One electron on the bare nuclei of C₄H₈Si (SMILES C=C/C=C\[SiH3])

The 13 nuclei of C₄H₈Si are fixed by this idealized Z-matrix, in bohr and degrees:
C1
C2 C1 2.55
C3 C2 2.75 C1 123
C4 C3 2.55 C2 127 C1 180
Si5 C4 3.45 C3 131 C2 0
H6 C1 2.05 C2 122 C3 0
H7 C1 2.05 C2 120 C3 180
H8 C2 2.05 C1 118 H6 180
H9 C3 2.05 C2 116 C1 0
H10 C4 2.05 C3 118 C2 180
H11 Si5 2.8 C4 110 C3 −80
H12 Si5 2.8 C4 109 C3 160
H13 Si5 2.8 C4 111 C3 40
One nonrelativistic electron in ℝ³ has H = −½Δ − Σ Zᵢ/rᵢ in atomic units. We enclose the deepest levels of this ion, C₄H₈Si⁴⁵⁺.

Bounds are rounded outwards (lower ones down, upper ones up). Percentages come from the printed numbers.

Near a nucleus Z, the other 12 attract by Φ + U₁ + U₂ + …, where the multipole Uₗ has the angular mean square (Mₗrˡ)²/(2l+1), so M₁ is the field. Its 1s level should be near e = −Z²/2 − Φ. Distances are shown rounded, but all sums use them unrounded.
Si5: Φ = 6/9.03 + 6/6.48 + 6/5.47 + 6/3.45 + 1/10.3 + 1/10.2 + 1/5.82 + 1/7.25 + 1/4.60 + 3×1/2.8 ≈ 6.219, so e ≈ −104.219. The fields, 0.50 from C4, 0.20 from C3, 0.14 from C2, 0.13 from H11 and 8 more, combine to M₁ = 0.838; M₂ = 0.157 and M₃ = 0.075.

Cutting space into disjoint balls and their exterior, with Neumann conditions, lowers every level. For a nucleus alone in a ball of radius d, the slopes of hydrogen's regular s and p solutions at Zd give floors, in units of Z²: Si (d = 1) has its first two levels above −0.501×196 and −0.127×196; C (d = 0.7) has no level under −0.522×36; H (d = 0.6) has no level under −2.557. In Si5's ball the others attract by at most Σ Z/(distance − 1) ≈ 6/8.03 + 6/5.48 + 6/4.47 + 6/2.45 + 1/9.26 + 1/9.22 + 1/4.82 + 1/6.25 + 1/3.60 + 3×1/1.8, which rounds up to 8.2. The exterior's potential is harmonic, so it is lowest on some ball's surface. For each ball, here are that attraction, the floors under its first two levels, and the floor under the potential on its surface.
ball | others | first | second | surface
C1 | 9.9 | −28.7 | – | −18.5
C2 | 12.4 | −31.2 | – | −21.0
C3 | 12.9 | −31.7 | – | −21.5
C4 | 13.0 | −31.8 | – | −21.6
Si5 | 8.2 | −106.4 | −33.1 | −22.2
H8 (the worst H) | 12.9 | −15.5 | – | −14.6
So at most one level lies under ρ = −33.1, set by Si5's second level, and the ground energy is at least −106.4, against −1058 for the united atom. The balls tried give no ρ a full hartree above the 1s levels of C, so those aren't enclosed.

With that count, Temple's lower bound lies about σ²/(−33.1 − e) under the energy of a trial function with variance σ². A plain 1s has σ² ≈ M₁²/Z² + 9M₂²/2Z⁴ + 45M₃²/Z⁶. The factor 1 + Σ Uₗ(1/(lZ²) + r/((l+1)Z)), over l ≤ L, cancels those multipoles and gains about 9M₁²/4Z⁴ + 15M₂²/2Z⁶ + 525M₃²/8Z⁸.
Si5: σ² ≈ 0.838²/196 + 0.157²/8537 + 0.075²/167323 ≈ 0.0036, and with every remainder bounded it is at most 0.0036, costing 0.0036/71.1 = 5.1×10⁻⁵. Polarizing gains 4.1×10⁻⁵ + 2.5×10⁻⁸ + 2.5×10⁻¹⁰, and leaves σ² ≤ 3.2×10⁻⁶, 4.8×10⁻⁸, 1.3×10⁻⁸ for L = 1, 2, 3.

Temple's and Ritz's bounds take 0.1 s of interval arithmetic. The table has the level's enclosure without polarization, its widths before rounding as L grows, and the best enclosure.
level | near | L=0 | widths at L=1, 2, 3 | best | width/Φ
1 | Si5 | [−104.219387, −104.219335] | 4×10⁻⁸, 7×10⁻¹⁰, 2×10⁻¹⁰ | [−104.219376542, −104.219376541] | 2×10⁻⁸%

To more digits Si5's e is in [−104.2193354, −104.2193353], so level 1 lies between 4.11×10⁻⁵ and 4.13×10⁻⁵ below it. The balls' −106.4 was 2.1% too low.